Which excitation classes a density-matrix bound needs: formaldonitrone (H₂CNHO) with its H1–C–N–O dihedral at 40°, (6e, 6o)

The model geometry is planar Cs, with these bond lengths in Å: C–N 1.30; N–O 1.24; C–H1 1.08; C–H2 1.08; N–H3 1.03. Angles: O–N–C 129°, H1–C–N 118°, H2–C–N 118°, H3–N–C 115°. Dihedral: H1–C–N–O 0°. From there the two halves turn rigidly about C–N, until the dihedral H1–C–N–O is 40°. H is the Coulomb Hamiltonian of 6 electrons in the 6 natural orbitals of a singlet CASSCF/cc-pVDZ solution, with 9 inner orbitals kept full. This finite model is defined by its integrals in double precision, and its lower bounds say nothing about the continuum.

Orbitals (main atomic weights):
1: σ(C–N); N 2p 32%, C 2s 24%, C 2p 20%
2: σ(C–N, C–H1); C 2p 47%, H1 1s 32%
3: mixed; C 2p 53%, N 2p 28%
4: π*(C–N, N–O); C 2p 46%, N 2p 36%
5: σ*(C–N, C–H1); C 2s 36%, H1 1s 32%, C 2p 12%
6: σ*(C–N, C–H1); C 2p 47%, H1 1s 22%

The determinant Φ with occupations |222000⟩ lies at −168.7906 hartree. E is H's lowest singlet eigenvalue, in millihartree (mEh) from there, and −E will be called the correlation energy. If operators are sorted by whether each index is filled or empty in Φ, which classes tighten the lower bound?

Energy bounds are rounded outwards (lower ones down, upper ones up). The gaps and percentages that follow come from the printed numbers.

⟨H⟩ is linear in the one- and two-electron density matrices (the moments), so its minimum under conditions that every state obeys is a lower bound, here certified in interval arithmetic. The minimizing moments are called the optimum. With annihilators a, occupations n = a†a and their total N, ⟨B†B⟩ ≥ 0 for any linear combination B of monomials aa (D), a†a† (Q) or a†a (G). For aaa (T1) or a†aa (T2), the three-electron terms cancel in ⟨B†B + BB†⟩ ≥ 0. The moments are spin-invariant, and obey the sum rules ⟨X(N − 6)⟩ = ⟨XS_z⟩ = 0 for X = 1 or a†a.

Full CI (175 singlet functions) gives a state Ψ with the leading weights |222000⟩ 0.921, |220200⟩ 0.054, |121110⟩ 0.0050, |211101⟩ 0.0040, |112011⟩ 0.0033, |202002⟩ 0.0021 and occupations 1.983, 1.979, 1.878, 0.122, 0.020, 0.017. Ψ proves E ≤ −87.4214 and is numerically exact, so a lower bound's gap to that is its own slack. DQG gives E ≥ −93.37 in 0.1 s, a gap of 5.9486 mEh, or 6.8% of the correlation energy.

Write o for an annihilator on the filled orbitals 1, 2 and 3, and v for one on the empty 4, 5 and 6. The column Φ has ⟨B†B⟩, or ⟨B†B + BB†⟩, in Φ for a monomial B on distinct spin orbitals. Moments are uncertified. Barring one class of monomials from the B of DQG gives:
class | monomials | Φ | E ≥ without it | factor on the gap
oo (D) | C(6,2) = 15 | 1 | −96.18 | ×1.47
ov (D) | 6×6 = 36 | 0 | −93.75 | ×1.06
vv (D) | C(6,2) = 15 | 0 | −96.20 | ×1.48
o†o† (Q) | C(6,2) = 15 | 0 | −96.07 | ×1.45
o†v† (Q) | 6×6 = 36 | 0 | −93.82 | ×1.08
v†v† (Q) | C(6,2) = 15 | 1 | −96.07 | ×1.45
o†o (G) | 6×6 = 36 | 0 | −108.8 | ×3.59
o†v (G) | 6×6 = 36 | 0 | −291 | ×34.2
v†o (G) | 6×6 = 36 | 1 | −291 | ×34.2
v†v (G) | 6×6 = 36 | 0 | −110.9 | ×3.95

Without vv, the optimum violates D, for example on orbitals 3 [mixed], 4 [π*(C–N, N–O)] and 6 [σ*(C–N, C–H1)]. Take B₁ = a₃↓a₃↑, B₂ = a₄↓a₄↑ and B₃ = a₆↓a₆↑.
rounded mean of | Ψ | optimum
B₁†B₁ = n₃↑n₃↓ | 0.933 | 0.930
B₂†B₂ = n₄↑n₄↓ | 0.055 | 0.063
B₃†B₃ = n₆↑n₆↓ | 0.003 | 0.001
B₁†B₂ = a†₃↑a†₃↓a₄↓a₄↑ | −0.227 | −0.239
B₁†B₃ = a†₃↑a†₃↓a₆↓a₆↑ | −0.006 | −0.025
B₂†B₃ = a†₄↑a†₄↓a₆↓a₆↑ | 0.002 | −0.010
For B = B₁ + 3B₂ + 3B₃, the last column gives ⟨B†B⟩ = 0.930 + 9×0.063 + 9×0.001 − 6×0.239 − 6×0.025 − 18×0.010 = −0.258, against 0.093 in Ψ.

Without o†o†, the optimum violates Q, for example on orbitals 2 [σ(C–N, C–H1)], 3 [mixed] and 4 [π*(C–N, N–O)]. Take B₁ = a†₄↑a†₄↓, B₂ = a†₃↑a†₃↓ and B₃ = a†₂↑a†₂↓.
rounded mean of | Ψ | optimum
B₁†B₁ = (1−n₄↑)(1−n₄↓) = 1 − n₄↑ − n₄↓ + n₄↑n₄↓ | 0.933 | 0.931
B₂†B₂ = (1−n₃↑)(1−n₃↓) = 1 − n₃↑ − n₃↓ + n₃↑n₃↓ | 0.055 | 0.065
B₃†B₃ = (1−n₂↑)(1−n₂↓) = 1 − n₂↑ − n₂↓ + n₂↑n₂↓ | 0.006 | 0.006
B₁†B₂ = a₄↓a₄↑a†₃↑a†₃↓ = a†₃↑a†₃↓a₄↓a₄↑ | −0.227 | −0.239
B₁†B₃ = a₄↓a₄↑a†₂↑a†₂↓ = a†₂↑a†₂↓a₄↓a₄↑ | −0.011 | −0.042
B₂†B₃ = a₃↓a₃↑a†₂↑a†₂↓ = a†₂↑a†₂↓a₃↓a₃↑ | 0.003 | −0.008
For B = B₁ + 3B₂ + 3B₃, the last column gives ⟨B†B⟩ = 0.931 + 9×0.065 + 9×0.006 − 6×0.239 − 6×0.042 − 18×0.008 = −0.260, against 0.108 in Ψ.

Without o†v, the optimum violates G, for example on orbitals 2 [σ(C–N, C–H1)], 3 [mixed], 4 [π*(C–N, N–O)] and 6 [σ*(C–N, C–H1)]. Take B₁ = a†₄↑a₃↑, B₂ = a†₃↓a₄↓ and B₃ = a†₂↑a₆↑.
rounded mean of | Ψ | optimum
B₁†B₁ = n₃↑(1−n₄↑) = n₃↑ − n₃↑n₄↑ | 0.937 | 0.931
B₂†B₂ = (1−n₃↓)n₄↓ = n₄↓ − n₃↓n₄↓ | 0.060 | 0.069
B₃†B₃ = (1−n₂↑)n₆↑ = n₆↑ − n₂↑n₆↑ | 0.006 | 0.052
B₁†B₂ = a†₃↑a₄↑a†₃↓a₄↓ = a†₃↑a†₃↓a₄↓a₄↑ | −0.227 | −0.253
B₁†B₃ = a†₃↑a₄↑a†₂↑a₆↑ = −a†₂↑a†₃↑a₆↑a₄↑ | 0.020 | 0.212
B₂†B₃ = a†₄↓a₃↓a†₂↑a₆↑ = −a†₂↑a†₄↓a₆↑a₃↓ | −0.006 | 0.004
For B = B₁ + 2B₂ − 2B₃, the last column gives ⟨B†B⟩ = 0.931 + 4×0.069 + 4×0.052 − 4×0.253 − 4×0.212 − 8×0.004 = −0.477, against 0.261 in Ψ.

Now add one three-index class to DQG. An eigenvalue is the least value of a condition's mean square over B with coefficients of norm 1, here at the DQG optimum (– if above −10⁻⁵).
class | monomials | Φ | eigenvalue | E ≥ | gap closed
ooo (T1) | C(6,3) = 20 | 1 | – | −93.37 | 0%
oov (T1) | C(6,2)×6 = 90 | 0 | −0.0030 | −90.69 | 45%
ovv (T1) | 6×C(6,2) = 90 | 0 | −0.0030 | −91.03 | 39%
vvv (T1) | C(6,3) = 20 | 1 | – | −93.37 | 0%
o†oo (T2) | 6×C(6,2) = 90 | 0 | −0.00049 | −93.32 | 0.8%
o†ov (T2) | 6×6×6 = 216 | 0 | −0.0035 | −91.09 | 38%
o†vv (T2) | 6×C(6,2) = 90 | 1 | – | −93.37 | 0%
v†oo (T2) | 6×C(6,2) = 90 | 1 | – | −93.37 | 0%
v†ov (T2) | 6×6×6 = 216 | 0 | −0.0034 | −91.30 | 35%
v†vv (T2) | 6×C(6,2) = 90 | 0 | −0.0010 | −93.30 | 1.2%

Within oov, the DQG optimum violates T1, for example on orbitals 1 [σ(C–N)], 2 [σ(C–N, C–H1)] and 5, 6 [σ*(C–N, C–H1)]. Take B₁ = a₆↑a₁↓a₁↑ and B₂ = a₅↑a₂↑a₁↓ (braces are anticommutators).
rounded mean of | Ψ | DQG
{B₁†, B₁} = n₁↑n₁↓n₆↑ + (1−n₁↑)(1−n₁↓)(1−n₆↑) = 1 − n₁↑ − n₁↓ − n₆↑ + n₁↑n₁↓ + n₁↑n₆↑ + n₁↓n₆↑ | 0.0071 | 0.0077
{B₂†, B₂} = n₁↓n₂↑n₅↑ + (1−n₁↓)(1−n₂↑)(1−n₅↑) | 0.0047 | 0.0028
{B₁†, B₂} = −[n₁↓ + (1−n₁↓)]a†₁↑a†₆↑a₅↑a₂↑ = −a†₁↑a†₆↑a₅↑a₂↑ | 0.0052 | 0.0056
In the last column the cross term's size exceeds the Cauchy–Schwarz limit √(0.0077×0.0028) = 0.0046. For B = B₁ − 2B₂, ⟨B†B + BB†⟩ = 0.0077 + 4×0.0028 − 4×0.0056 = −0.0035, against 0.0051 in Ψ. Alone, this 2×2 block gives E ≥ −93.25, closing 2.0% of the gap.

Two classes in the same B also bring their cross terms. The best six of the 21 pairs within T1 or T2:
pair | their separate shares | E ≥ | gap closed
ooo with ovv | 0% and 39% | −89.71 | 62%
o†ov with v†vv | 38% and 1.2% | −89.79 | 60%
oov with ovv | 45% and 39% | −89.83 | 60%
oov with vvv | 45% and 0% | −89.86 | 59%
o†vv with v†ov | 0% and 35% | −89.87 | 59%
o†oo with v†ov | 0.8% and 35% | −89.88 | 59%

Across ooo and ovv, the DQG optimum violates T1, for example on orbitals 2 [σ(C–N, C–H1)], 3 [mixed], 4 [π*(C–N, N–O)] and 6 [σ*(C–N, C–H1)]. Take B₁ = a₃↓a₃↑a₂↑, B₂ = a₄↓a₄↑a₂↑ and B₃ = a₆↓a₄↑a₃↑.
rounded mean of | Ψ | DQG
{B₁†, B₁} = n₂↑n₃↑n₃↓ + (1−n₂↑)(1−n₃↑)(1−n₃↓) = 1 − n₂↑ − n₃↑ − n₃↓ + n₂↑n₃↑ + n₂↑n₃↓ + n₃↑n₃↓ | 0.9266 | 0.9255
{B₂†, B₂} = n₂↑n₄↑n₄↓ + (1−n₂↑)(1−n₄↑)(1−n₄↓) | 0.0618 | 0.0671
{B₃†, B₃} = n₃↑n₄↑n₆↓ + (1−n₃↑)(1−n₄↑)(1−n₆↓) | 0.0018 | 0.0006
{B₁†, B₂} = [n₂↑ + (1−n₂↑)]a†₃↑a†₃↓a₄↓a₄↑ = a†₃↑a†₃↓a₄↓a₄↑ | −0.2267 | −0.2379
{B₁†, B₃} = −[n₃↑ + (1−n₃↑)]a†₂↑a†₃↓a₆↓a₄↑ = −a†₂↑a†₃↓a₆↓a₄↑ | −0.0165 | −0.0164
{B₂†, B₃} = [n₄↑ + (1−n₄↑)]a†₂↑a†₄↓a₆↓a₃↑ = a†₂↑a†₄↓a₆↓a₃↑ | 0.0056 | 0.0069
For B = B₁ + 4B₂ − 9B₃, the last column gives ⟨B†B + BB†⟩ = 0.9255 + 16×0.0671 + 81×0.0006 − 8×0.2379 + 18×0.0164 − 72×0.0069 = −0.0571, against 0.1414 in Ψ. Alone, this 3×3 block gives E ≥ −93.35, closing 0.3% of the gap.

Across o†ov and v†vv, the DQG optimum violates T2, for example on orbitals 2 [σ(C–N, C–H1)], 4 [π*(C–N, N–O)] and 5, 6 [σ*(C–N, C–H1)]. Take B₁ = a†₄↓a₆↑a₄↑, B₂ = a†₅↓a₆↑a₅↑ and B₃ = a†₂↓a₆↑a₂↑.
rounded mean of | Ψ | DQG
{B₁†, B₁} = n₄↑(1−n₄↓)n₆↑ + (1−n₄↑)n₄↓(1−n₆↑) = n₄↓ − n₄↑n₄↓ + n₄↑n₆↑ − n₄↓n₆↑ | 0.0040 | 0.0028
{B₂†, B₂} = n₅↑(1−n₅↓)n₆↑ + (1−n₅↑)n₅↓(1−n₆↑) | 0.0030 | 0.0026
{B₃†, B₃} = n₂↑(1−n₂↓)n₆↑ + (1−n₂↑)n₂↓(1−n₆↑) | 0.0024 | 0.0008
{B₁†, B₂} = [n₆↑ + (1−n₆↑)]a†₄↑a†₅↓a₅↑a₄↓ = a†₄↑a†₅↓a₅↑a₄↓ | −0.0022 | −0.0028
{B₁†, B₃} = [n₆↑ + (1−n₆↑)]a†₂↓a†₄↑a₄↓a₂↑ = a†₂↓a†₄↑a₄↓a₂↑ | 0.0004 | 0.0008
{B₂†, B₃} = [n₆↑ + (1−n₆↑)]a†₂↓a†₅↑a₅↓a₂↑ = a†₂↓a†₅↑a₅↓a₂↑ | 0.0004 | 0.0004
For B = B₁ + B₂ − B₃, the last column gives ⟨B†B + BB†⟩ = 0.0028 + 0.0026 + 0.0008 − 2×0.0028 − 2×0.0008 − 2×0.0004 = −0.0018, against 0.0034 in Ψ. Alone, this 3×3 block gives E ≥ −93.34, closing 0.5% of the gap.

From the best pair, classes are added according to the eigenvalue that they expose at the last optimum.
added | eigenvalue | spin-adapted operators | E ≥ | gap over −E | DQG gap closed | seconds
ooo, ovv | −0.0034 | 45 | −89.71 | 2.6% | 62% | 0.1
oov | −0.0028 | 81 | −88.768 | 1.5% | 77% | 0.2
vvv | −0.00039 | 90 | −88.581 | 1.3% | 81% | 0.2
o†ov | −0.00038 | 171 | −88.446 | 1.2% | 83% | 0.2
v†oo | −0.00066 | 207 | −88.326 | 1.0% | 85% | 0.3
v†vv | −0.00024 | 243 | −88.071 | 0.74% | 89% | 0.4
v†ov | −0.00075 | 324 | −87.813 | 0.45% | 93% | 0.8
o†oo | −0.00016 | 360 | −87.707 | 0.33% | 95% | 1
o†vv | −0.00007 | 396 | −87.5757 | 0.18% | 97% | 1.2

With 11% of the operators, ooo and ovv bring 63% of what all of T1 and T2 bring.